A characteristic polynomial for the spin-1/2 XXZ model on the complete bipartite graph of 2 + 3 sites

The bonds ⟨ij⟩ are 1–3, 1–4, 1–5, 2–3, 2–4, 2–5. H = Σ J [SᵢˣSⱼˣ + SᵢʸSⱼʸ + Δ SᵢᶻSⱼᶻ], in the sector whose total Sᶻ is N below its maximum. Enclose the lowest eigenvalue E₀ for
  (a) N = 2; J = 4; Δ = −1/2
  (b) N = 2; J = 4; Δ = 2
  (c) N = 2; J = 4; Δ = 4
  (d) N = 2; J = 4; Δ = 1/2

Bounds are rounded outwards (lower ones down, upper ones up). Percentages come from the rounded numbers as printed.

(a) Turn sites 1 and 2 by π about z, which reverses the sign of the transverse terms (Marshall). No off-diagonal element is positive, so by Perron–Frobenius some ground state is nonnegative and has every symmetry. Up to the site permutations (3 4 5), (1 2) and (3 4), the amplitudes (with their weights) are ψ₁ on ↓↓↑↑↑ (1), ψ₂ on ↓↑↓↑↑ (6), ψ₃ on ↑↑↓↓↑ (3). The weight w counts the configurations that share an amplitude. H is symmetric for the squared norm Σ wψ², and ⟨H⟩ = Σ wψ(Hψ)/Σ wψ². On the amplitudes, H acts as
  (Hψ)₁ = 3ψ₁ − 12ψ₂
  (Hψ)₂ = −2ψ₁ − 4ψ₃
  (Hψ)₃ = −8ψ₂ + ψ₃
The sums of the principal minors, size by size, are 3 + 1 = 4; −24 + 3 − 32 = −53; −120. So q(x) = det(x − H) = x³ − 4x² − 53x + 120.

Expand about a whole number just below the spectrum: q(−7 + u) = u³ − 25u² + 150u − 48. The roots u are real because H is Hermitian, and positive because the signs alternate. With cₖ the coefficient of uᵏ, Σ 1/u = −c₁/c₀ and Σ 1/u² = (c₁² − 2c₀c₂)/c₀², and each sum exceeds the term of the lowest root. Σ 1/u = 25/8 gives E₀ ≥ −6.6800 (Newton's step), and Σ 1/u² = (150² − 2·48·25)/48² gives E₀ ≥ −7 + 48/√20100 ≥ −6.6615. The quotient of the sums is a weighted mean of the roots, so E₀ ≤ −7 + 150·48/20100 ≤ −6.6417. The trial state ψ = (5, 4, 4) has Hψ = (−33, −26, −28) and ⟨H⟩ = (−165 − 624 − 336)/(25 + 96 + 48) = −1125/169 ≤ −6.6568.

Hence −6.6615 ≤ E₀ ≤ −6.6568, a gap of 0.071% of the trial energy's depth below the best unsymmetrized configuration (at 0). Numerically (uncertified) E₀ ≈ −6.66112, so the upper bound has 92% of the slack.

(b) Now
  (Hψ)₁ = −12ψ₁ − 12ψ₂
  (Hψ)₂ = −2ψ₁ − 4ψ₃
  (Hψ)₃ = −8ψ₂ − 4ψ₃
The minors add to −12 − 4 = −16; −24 + 48 − 32 = −8; 480. So q(x) = x³ + 16x² − 8x − 480.

Now q(−15 + u) = u³ − 29u² + 187u − 135. Σ 1/u = 187/135 gives E₀ ≥ −14.2781, and Σ 1/u² = (187² − 2·135·29)/135² gives E₀ ≥ −15 + 135/√27139 ≥ −14.1806. Their quotient gives E₀ ≤ −15 + 187·135/27139 ≤ −14.0697. The trial state ψ = (11, 2, 2) has Hψ = (−156, −30, −24) and ⟨H⟩ = (−1716 − 360 − 144)/(121 + 24 + 12) = −2220/157 ≤ −14.1401.

Hence −14.1806 ≤ E₀ ≤ −14.1401, a gap of 1.9% of the trial energy's depth below the best unsymmetrized configuration (at −12). Numerically E₀ ≈ −14.1757, so the upper bound has 88% of the slack.

(c) Now
  (Hψ)₁ = −24ψ₁ − 12ψ₂
  (Hψ)₂ = −2ψ₁ − 4ψ₃
  (Hψ)₃ = −8ψ₂ − 8ψ₃
The minors add to −24 − 8 = −32; −24 + 192 − 32 = 136; 960. So q(x) = x³ + 32x² + 136x − 960.

Now q(−26 + u) = u³ − 46u² + 500u − 440. Σ 1/u = 25/22 gives E₀ ≥ −25.1200, and Σ 1/u² = (500² − 2·440·46)/440² gives E₀ ≥ −26 + 440/√209520 ≥ −25.0388. Their quotient gives E₀ ≤ −26 + 500·440/209520 ≤ −24.9499. The trial state ψ = (12, 1, 0) has Hψ = (−300, −24, −8) and ⟨H⟩ = (−3600 − 144)/(144 + 6) = −24.96.

Hence −25.0388 ≤ E₀ ≤ −24.96, a gap of 8.2% of the trial energy's depth below the best unsymmetrized configuration (at −24). Numerically E₀ ≈ −25.0364, so the upper bound has 97% of the slack.

(d) Now
  (Hψ)₁ = −3ψ₁ − 12ψ₂
  (Hψ)₂ = −2ψ₁ − 4ψ₃
  (Hψ)₃ = −8ψ₂ − ψ₃
The minors add to −3 − 1 = −4; −24 + 3 − 32 = −53; 120. So q(x) = x³ + 4x² − 53x − 120.

Now q(−9 + u) = u³ − 23u² + 118u − 48. Σ 1/u = 59/24 gives E₀ ≥ −8.5933, and Σ 1/u² = (118² − 2·48·23)/48² gives E₀ ≥ −9 + 48/√11716 ≥ −8.5566. Their quotient gives E₀ ≤ −9 + 118·48/11716 ≤ −8.5165. The trial state ψ = (9, 4, 4) has Hψ = (−75, −34, −36) and ⟨H⟩ = (−675 − 816 − 432)/(81 + 96 + 48) = −641/75 ≤ −8.5466.

Hence −8.5566 ≤ E₀ ≤ −8.5466, a gap of 0.18% of the trial energy's depth below the best unsymmetrized configuration (at −3). Numerically E₀ ≈ −8.55544, so the upper bound has 88% of the slack.